Onsager's bound for 180 ions in an anisotropic harmonic trap

180 classical point ions move in three dimensions, each of charge q = 1. A pair at distance r has the energy qq′/r, and the trap gives each particle (x² + y² + 16z²)/2. Enclose the lowest energy E₀.

Bounds are rounded outwards (lower ones down, upper ones up), and the balanced spring constants down. Gaps come from the printed bounds.

Onsager's idea is to smear each charge over a ball of radius a. By Newton's theorem that can only lower the repulsions, and it adds the self-energy 3q²/(5a). The result is a charged fluid, whose energy is convex in its density, so it can't lie below the fluid's equilibrium.

The fluid. A uniform ellipsoid with charge Q = 180 cancels the trap if its semi-axes have the product 3Q/18 = 30 and its depolarizing factors are 1/18, 1/18 and 8/9. The semi-axes X, Y, Z = 7.27886, 7.27886, 0.56624 balance spring constants of 0.99999, 0.99999, 15.99976, just below the true ones, which keeps the bound valid. Its energy is 0.9Q² R_F(X², Y², Z²) = 29160 × 0.205728 ≈ 5999.0, with Carlson's elliptic integral.

Smearing also raises a particle's trap energy by (9/5)qa². The two costs are least at a³ = (1/6)q, when the ball has the fluid's density, and then total 0.9q²/a. So a = 0.5503, and with the unrounded a each particle costs 1.63541. Subtracting 294.4 gives E₀ ≥ 5704.6.

The best of 131 numerical descents gives 5704.6 ≤ E₀ ≤ 5714.8. Smearing adds 10.90 to each of its second moments Σqx², which the table compares with the fluid's.
axis | fluid's edge | farthest particle | fluid's moment | crystal's | smeared crystal's
x | 7.28 | 6.49 | 1907 | 1891 | 1902
y | 7.28 | 6.47 | 1907 | 1891 | 1902
z | 0.57 | 0.24 | 11.54 | 1.746 | 12.65

Overlapping balls account for 7.4% of the gap (uncertified, from unrounded values): 418 pairs within 1.10, the closest at 0.85. The rest is the smeared crystal's energy above the fluid's. Relative to the correlation energy, 284.2, by which the crystal undercuts the 5999.0 of the fluid, the gap is 3.6%. Other shapes, each at its best size, do no better:
smearing | lower bound | gap
hollow spheres | 5689.9 | 8.8%
Gaussian clouds | 5694.6 | 7.1%

By the virial theorem the trap holds a third of E₀, so in any ground state its energy is between 1901.5 and 1905.0.